Second-order bounds on the spatial extent of fumaronitrile

Fumaronitrile, C₄H₂N₂, is the planar all-trans zigzag CH(CN)–CH(CN), numbered 1 to 2 in that order, with C3–N4 on C1 and C5–N6 on C2. Its chain bonds lie in the yz plane at ±30° to +y, with the even atoms towards +z, and all its angles are 120° (180° at a triple bond), with the zigzag continued by the CN on C1 and the CN on C2. Its bonds, and their symmetric copies, are C1–C2 = 1.35, C1–C3 = 1.43, C3–N4 = 1.16 and C–H = 1.09 Å. Ĥ is the Coulomb Hamiltonian of 6 π electrons (34 more are frozen) in 6 orbitals: π₁² π₂² π₃² of Hartree–Fock (RHF) in cc-pVDZ, and the 3 virtual π combinations closest to the STO-3G space. Its rounded integrals define a finite-basis problem, not the continuum one. Energies are in Eh, with totals counted from E(RHF) = −261.513 Eh. The Fock levels are π₁ −0.565 (20% each on C1 and C2), π₂ −0.516 (25% each on C3 and C5), π₃ −0.410 (27% each on C1 and C2), π₄ 0.104 (30% each on C1 and C2), π₅ 0.324 (27% each on C3 and C5) and π₆ 0.399 (20% each on C3 and C5). Percentages are uncertified weights of orbitals on atoms and, below, of vectors in excitations i → a of the RHF determinant (only the largest are listed).

ψ is the lowest of 92 ¹Ag states (in C₂h), and A is the spatial extent, Σr² over the 6 active electrons, about the centre of nuclear charge (in a₀²). Operators are projected on these states. Enclose ⟨A⟩ in ψ with a width quadratic in the error of the trial states φ: the normalized Møller–Plesset wavefunctions through a given order. A sharp floor under the second level may be used. Bounds are rounded outwards. Widths are taken from the printed bounds; other table entries, intermediate steps and diagnostics use unrounded values.

As exceptions, shares of the width and ratios quoted in the text come from the printed numbers. The bound s on the sine of φ's angle to ψ is rounded up.

The one-electron matrix of A has the rounded eigenvalues 4.3, 4.9, 15.3 (×2), 33.9, 34. Filling the unrounded ones from either end with 3 pairs gives A₋ = 48 ≤ A ≤ A₊ = 167. The second ¹Ag level (34% π₂ → π₄), rounded down, is β = 0.271. A verified Cholesky factorization of Ĥ − β plus a rank-one term proves that only ψ lies below it (this step needs the whole matrix, and is not timed below). Let E and a be the means in φ, r = (Ĥ − E)φ, σ = ‖r‖ and f = (A − a)φ. By Temple and Eckart, the sine of φ's angle to ψ is at most s = σ/√(σ² + (β − E)²).

For x ⊥ φ, subtracting [Ĥ, |x⟩⟨φ| − |φ⟩⟨x|] from A leaves ⟨A⟩ unchanged since ψ is an eigenstate (the hypervirial theorem). In φ, the mean becomes a′ = a − 2⟨r, x⟩ and the spread ρ = ‖f − Kx‖, where K is Ĥ − E projected off φ. Splitting ψ along and across φ then puts ⟨A⟩ between a′ ∓ 2sρ + s²(A∓ − a′ ∓ 2σ‖x‖), and solving Kx ≈ f removes the term linear in s.

Order 4 has E = −0.0808 and σ = 0.01817, so s = 0.01817/√(0.01817² + 0.3518²) ≈ 0.0516. It has a = 112.113, ‖f‖ = 15.91 and ⟨r, f⟩ = 0.0163. On f, K has mean 0.56317 and root mean square 0.56864, so the best multiple is x = (0.56317/0.56864²) f = 1.74 f, with ρ = 15.91×√(1 − (0.56317/0.56864)²) ≈ 2.20. With x minimizing ρ among m vectors f, Kf, …:
m | ms | ρ | ‖x‖ | a′ | 2sρ | lower | upper
0 | – | 15.9 | 0 | 112.113 | 1.64 | 110.3 | 114.0
1 | 0.2 | 2.20 | 27.7 | 112.056 | 0.227 | 111.65 | 112.44
2 | 0.8 | 0.898 | 28.7 | 112.041 | 0.0926 | 111.77 | 112.29
4 | 1 | 0.245 | 29.0 | 112.041 | 0.0253 | 111.84 | 112.22
8 | 2 | 0.00851 | 29.1 | 112.036 | 0.000878 | 111.86 | 112.19
16 | 3 | 1.10×10⁻⁵ | 29.1 | 112.036 | 1.13×10⁻⁶ | 111.86 | 112.19

At m = 8 the bounds are 112.036 − 0.000878 − 0.00266×(64.0 + 1.1) and 112.036 + 0.000878 + 0.00266×(55.0 + 1.1). The two terms in ρ are then 0.53% of the width, against 89% at m = 0. The last x is 44% π₂ → π₄, 34% π₃ → π₅ and 8.1% π₂ → π₆, and its largest contributions to a′ − a are −0.013 (π₂ → π₄), −0.0095 (π₂² π₃ → π₄² π₅) and −0.0081 (π₃² → π₄²).

Diagonalization gives 112.0352, from which these errors are counted. Each row uses the first m within 15% of its best width, and the last column divides its width by 0.618, the distance from RHF's 112.653 to the uncertified true 112.035 (A₋ or A₊ marks a bound no better than that):
φ | dimension | σ | s | error of a | of the last a′ | width at m = 0 | m used | lower | upper | relative width
RHF | 1 | 0.260 | 0.692 | 0.62 | 0.070 | 110 | 2 | 68 | 152 | 140
order 1 | 30 | 0.118 | 0.333 | 0.53 | 0.015 | 38 | 2 | 103 | 121 | 29
order 2 | 87 | 0.0615 | 0.175 | 0.29 | 0.0083 | 16 | 4 | 109.8 | 114.0 | 6.8
order 3 | 92 | 0.0336 | 0.0954 | 0.15 | 0.0030 | 7.3 | 4 | 111.3 | 112.7 | 2.3
order 4 | 92 | 0.0182 | 0.0516 | 0.078 | 0.00091 | 3.7 | 8 | 111.86 | 112.19 | 0.53
order 6 | 92 | 0.00491 | 0.0140 | 0.020 | 8.0×10⁻⁵ | 0.91 | 8 | 112.022 | 112.047 | 0.040
order 8 | 92 | 0.00125 | 0.00355 | 0.0041 | 8.6×10⁻⁶ | 0.24 | 8 | 112.0344 | 112.0360 | 0.0026

From order 1 to order 8, s falls 94-fold, the plain width 160-fold and the corrected one 11000-fold. The RHF value, 112.65256, is first excluded by order 4, and order 8 proves that correlation in this space lowers ⟨A⟩ by 0.6165 to 0.6182 a₀². Of the uncertified shift, −0.618, changes of occupation (chiefly π₁ −0.050, π₂ −0.057, π₃ −0.093, π₄ +0.103 and π₅ +0.054) supply −0.435. The other −0.183 is off-diagonal, A_pq times the density matrix, with its largest terms from π₃–π₅ (2×8.69×(−0.0179) ≈ −0.31) and π₁–π₃ (2×10.5×0.00472 ≈ 0.099).

Changing C1–C3 from 1.43 Å, with new orbitals, order 8 gives:
C1–C3 | RHF | range | s | m | ρ | a′ | lower | upper
1.30 Å | 103.37 | [45, 153] | 0.0055 | 8 | 0.014 | 102.8476 | 102.8457 | 102.8493
1.60 Å | 125.02 | [53, 186] | 0.0027 | 8 | 0.0031 | 124.30669 | 124.30617 | 124.30714
1.70 Å | 132.55 | [56, 198] | 0.0025 | 8 | 0.0022 | 131.79412 | 131.79366 | 131.79453

So ⟨A⟩ rises at each step from 1.30 Å to 1.70 Å.